Lower bounds from smaller clusters, for charges (+1, −1, −2, +2) of masses (10, 10, 3, 1) in a plane

Four point charges move in a continuous plane, with H = Σ pᵢ²/2mᵢ + Σᵢ<ⱼ qᵢqⱼ/rᵢⱼ and ħ = 1. Particles 1 to 4 have charges +1, −1, −2, +2 and masses 10, 10, 3, 1. E is the bottom of the spectrum, at zero total momentum. Labels such as 12 name groups of particles. Bound E by splitting H.

Bounds are rounded outwards (lower ones down, upper ones up), with each ν in the sums over pairs rounded down. Gaps, and percentages of them, come from the printed numbers.

If H is split into pieces, E is at least the sum of their ground energies. An attraction −g/r with kinetic energy νk²/2, where the momentum k is conjugate to the separation, has the ground energy −2g²/ν. An isolated pair has ν = 1/mᵢ + 1/mⱼ:
attracting pairs | g | ν | energy alone
12 | 1 | 0.2 | −10
13 | 2 | 13/30 | −18.46
24 | 2 | 1.1 | −80/11
34 | 4 | 4/3 | −24

Drop the repulsions (14, 23) and divide each particle's kinetic energy equally among its attractions. Rounded down, the pairs get ν₁₂ = 0.1; ν₁₃ = 0.2166; ν₂₄ = 0.55; ν₃₄ = 2/3, so E ≥ −2[1/0.1 + 4/0.2166 + 4/0.55 + 16/(2/3)] ≥ −119.48. Better, particle 1 gives 0.78 to 12 and 0.22 to 13; 2 gives 0.93 to 12 and 0.07 to 24; 3 gives 0.95 to 13 and 0.05 to 34; 4 gives 0.33 to 24 and 0.67 to 34. Then ν₁₂ = 0.171; ν₁₃ = 0.3386; ν₂₄ = 0.337; ν₃₄ = 0.6866, and E ≥ −2[1/0.171 + 4/0.3386 + 4/0.337 + 16/0.6866] ≥ −105.67.

At zero total momentum p₁ can be eliminated, and any combination Σcₙpₙ with cⱼ − cᵢ = 1 (and c₁ = 0) is conjugate to the separation of i and j. A semidefinite program picks
k₁₂ = p₂ + 0.3p₃ + 0.489p₄, ν₁₂ = 0.1571
k₁₃ = 0.233p₂ + p₃ + 0.542p₄, ν₁₃ = 0.356
k₂₄ = −0.186p₂ + 0.144p₃ + 0.814p₄, ν₂₄ = 0.521
k₃₄ = 0.072p₂ − 0.225p₃ + 0.775p₄, ν₃₄ = 1.017
To three decimals, Σνk² is 0.2p₂² + 0.432p₃² + 1.098p₄² + 0.199p₂·p₃ + 0.199p₂·p₄ + 0.199p₃·p₄, and twice the kinetic energy is 0.2p₂² + 0.433p₃² + 1.1p₄² + 0.2p₂·p₃ + 0.2p₂·p₄ + 0.2p₃·p₄. Unrounded, the latter minus the former is positive semidefinite. So E ≥ −2[1/0.1571 + 4/0.356 + 4/0.521 + 16/1.017] ≥ −82.03.

A triple can also keep part of a repulsion. Each takes a positive part of the kinetic form, which fixes its three ν (rounded here, with their shares of the isolated values; the rest of each is spent in triples that lack that pair). Its energy is at least inf (hφ)/φ for its Hamiltonian h and any φ > 0 (Barta). Here log φ is a polynomial of 255 terms in compactified distances, and Bernstein expansions verify the infimum. With optimized shares:
123: potential −0.79/r₁₂ − 0.8/r₁₃ + 0.94/r₂₃, with ν₁₂ = 0.1457 (73%), ν₁₃ = 0.1555 (36%), ν₂₃ = 0.0676 (16%). Its pair 12 alone would have −8.567, and the triple is above −8.950.
124: potential −0.21/r₁₂ − 0.42/r₂₄ + 0.32/r₁₄, with ν₁₂ = 0.04421 (22%), ν₂₄ = 0.13611 (12%), ν₁₄ = 0.04006 (3.6%). Its pair 24 alone would have −2.592, and the triple is above −2.708.
134: potential −1.2/r₁₃ − 2.28/r₃₄ + 1.68/r₁₄, with ν₁₃ = 0.2569 (59%), ν₃₄ = 0.6609 (50%), ν₁₄ = 0.2334 (21%). Its pair 34 alone would have −15.73, and the triple is above −16.001.
234: potential −1.58/r₂₄ − 1.72/r₃₄ + 1.06/r₂₃, with ν₂₄ = 0.7418 (67%), ν₃₄ = 0.6483 (49%), ν₂₃ = 0.0455 (11%). Its pair 34 alone would have −9.127, and the triple is above −13.211, by a smaller φ of 107 terms.
So E ≥ −8.950 − 2.708 − 16.001 − 13.211 ≥ −40.87.

From above, 200 correlated Gaussians give E ≤ −35.59, in ball arithmetic. Relative to that energy:
pieces | E ≥ | gap | seconds
pairs, equal shares | −119.48 | 236% | –
pairs, tuned shares | −105.67 | 197% | –
pairs, mixed momenta | −82.03 | 130% | 0.03
triples | −40.87 | 15% | 280
Thus −40.87 ≤ E ≤ −35.59, from the row for triples. Triples close 89% of the gap that pairs leave.

The rest is uncertified. The triples' own trial energies add up to −40.15, so up to about 14% of their gap comes from bounding them, and the rest from the splitting. With the repulsions dropped, the best triples would give about −78.7. In the Gaussian state the repulsion is 12.1 (14) and 11.8 (23), or 51% of the pairs' gap of 46.44. Each triple's mean in that state exceeds its bound. The last column is the loss, relative to |E|, of the best splitting without that triple and its copies.
triple | mean | excess, over all copies | loss without it
123 | −8.318 | 0.632 | 9.3%
124 | −1.895 | 0.813 | 0.90%
134 | −14.119 | 1.882 | 28%
234 | −11.261 | 1.950 | 22%

The relaxations' optimal ⟨1/r⟩, beside the Gaussian state's:
pairs | coupling | pairs' optimum | triples' optimum | Gaussians
12 | −1 | 25.5 | 16 | 14.9
13 | −2 | 22.5 | 13 | 11.6
14 | +2 | dropped | 4.8 | 6.07
23 | +2 | dropped | 5.4 | 5.91
24 | −2 | 15.4 | 8.4 | 6.67
34 | −4 | 15.7 | 11 | 10.9